One qubit and two modes with transverse coupling

With Pauli matrices X, Y, Z and untruncated oscillators a and b, in units of a's quantum,
H = 0.5Z + a†a + 2b†b + 0.5X(a + a†) + 0.8X(b + b†).
Bound the ground energy E from below, by sums of squares and by constraints on the ground state's moments.

Bounds are rounded outwards (lower ones down, upper ones up). Gaps and percentages come from the printed numbers, unless stated otherwise.

H is real and commutes with Z(−1)^(a†a + b†b). A Ritz state with up to 8 quanta gives E ≤ −0.87043130, which is S ≈ 0.370 below the uncoupled level at −0.500. Dropping the squares A†A with A = 0.5X + a and 2A†A with A = 0.4X + b leaves −0.57 + 0.5Z, so E ≥ −1.0700, a gap of 0.54 S.

Any other squares A†A may be dropped too, if what remains acts on the qubit alone. Letting A combine a, a†, b, b† and qubit operators of the same symmetry gives −0.9042, closing 83% of that gap. Further terms in A, the best pair first:
Za and Za†: −0.8836, 93% closed (in their place, the pair with Zb would reach about −0.8846).
Zb and Zb†: −0.8745, 98% closed.

Rounded, such a certificate is H = R + Σ Qᵢⱼvᵢ†vⱼ, with Q positive semidefinite and given by its lower triangle:
v = (X, iY, a, a†, b, b†, Za, Za†, Zb, Zb†),
Q = [0.41; −0.279, 0.41; 0.199, −0.05, 0.484; 0.051, −0.05, 0, 0.016; 0.346, −0.055, −0.014, −0.003, 0.985; 0.054, −0.055, 0.003, 0.014, 0, 0.015; −0.05, 0.199, 0.015, 0, 0.014, −0.007, 0.484; −0.05, 0.051, 0, −0.015, 0.007, −0.014, 0, 0.016; −0.055, 0.346, 0.014, 0.007, 0.014, 0, −0.014, −0.003, 0.985; −0.055, 0.054, −0.007, −0.014, 0, −0.014, 0.003, 0.014, 0, 0.015].
Expanding reproduces H's terms with oscillators, for example:
Xa: 0.199 + 0.051 + 0.199 + 0.051 = 0.5
Xb: 0.346 + 0.054 + 0.346 + 0.054 = 0.8
a†a: 0.484 + 0.016 + 0.484 + 0.016 = 1
b†b: 0.985 + 0.015 + 0.985 + 0.015 = 2
iYa: 0.05 − 0.05 + 0.05 − 0.05 = 0
iYb: 0.055 − 0.055 + 0.055 − 0.055 = 0
ab: 0.003 − 0.003 + 0.003 − 0.003 = 0
b†a: −0.014 + 0.014 − 0.014 + 0.014 = 0
Za†a: 2·0.015 − 2·0.015 = 0
Zab: −0.007 + 0.007 + 0.007 − 0.007 = 0
What remains is R = −0.882, so E ≥ −0.882. This short version closes 94% of the first gap.

Allowing every A that is linear in the oscillators is the same as minimizing ⟨H⟩ over moments of degree 2 with all ⟨A†A⟩ ≥ 0, and gives −0.8745. An eigenstate also has ⟨[H, O]⟩ = 0, which that optimum violates. Of the most violated cases, these four gain most, with shares from unrounded bounds:
[H, Xa] = −0.5 − Xa + iYa has the mean 0.016. Imposed alone, it closes 4.1% of what is left.
[H, Xb] = −0.8 − 2Xb + iYb has the mean 0.015. Imposed alone, it closes 2.1% of what is left.
[H, iYa] = −0.5Z + Xa − iYa − Za² − Za†a − 1.6(Zab + Zb†a) has the mean 0.016. Imposed alone, it closes 1.1% of what is left.
[H, iYb] = −0.8Z + Xb − 2iYb − Zab − Za†b − 1.6(Zb² + Zb†b) has the mean 0.014. Imposed alone, it closes under 1% of what is left.
A ground state has ⟨O†[H, O]⟩ ≥ 0 as well, since O cannot lower its energy. The cases that limit the fourth moments are
O = a²: ⟨Xa†²a + 2a†²a²⟩ ≤ 0.
O = ab: ⟨0.8Xa†b†a + 0.5Xa†b†b + 3a†b†ab⟩ ≤ 0.
O = b²: ⟨1.6Xb†²b + 4b†²b²⟩ ≤ 0.

In the table O runs over the products whose commutator fits the degree, and ⟨Oᵢ†[H, Oⱼ]⟩ is a positive matrix.
constraints | moments | lower bound | gap/S | time
degree 2: squares | 17 | −0.8745 | 0.011 | 10 ms
and [H, O] | 17 | −0.8734 | 0.0080 | 20 ms
and O†[H, O] | 17 | −0.8734 | 0.0080 | 30 ms
degree 4: squares alone | 75 | −0.8745 | 0.011 | 50 ms
and O†[H, O] for O = a², ab, b² | 75 | −0.870470 | 1.0e-4 | 50 ms
and [H, O] | 75 | −0.870458 | 7.2e-5 | 50 ms
and O†[H, O] | 75 | −0.87043131 | 2.7e-8 | 0.1 s
Squares of degree 4 alone gain nothing, as their quartic terms cannot cancel. The solver's residuals are bounded with the ground state's ‖aᵏψ‖ ≤ 0.5ᵏ and ‖bᵏψ‖ ≤ 0.4ᵏ, which follow from taking those powers for O. Maximizing ⟨H⟩ under the last row's constraints gives E ≤ −0.8704312 with no trial state.

With ⟨H⟩ held below the Ritz bound, the sixth row encloses these moments of the equal mixture of ground states:
moment | first row's optimum (uncertified) | proved
⟨Z⟩ | −0.720 | [−0.7238, −0.7236]
⟨Xa⟩ | −0.330 | [−0.3178, −0.3177]
⟨Xb⟩ | −0.313 | [−0.3063, −0.3062]
⟨a²⟩ | 0.165 | [0.1588, 0.1589]
⟨a†a⟩ | 0.115 | [0.1063, 0.1064]
⟨b†b⟩ | 0.101 | [0.0964, 0.0965]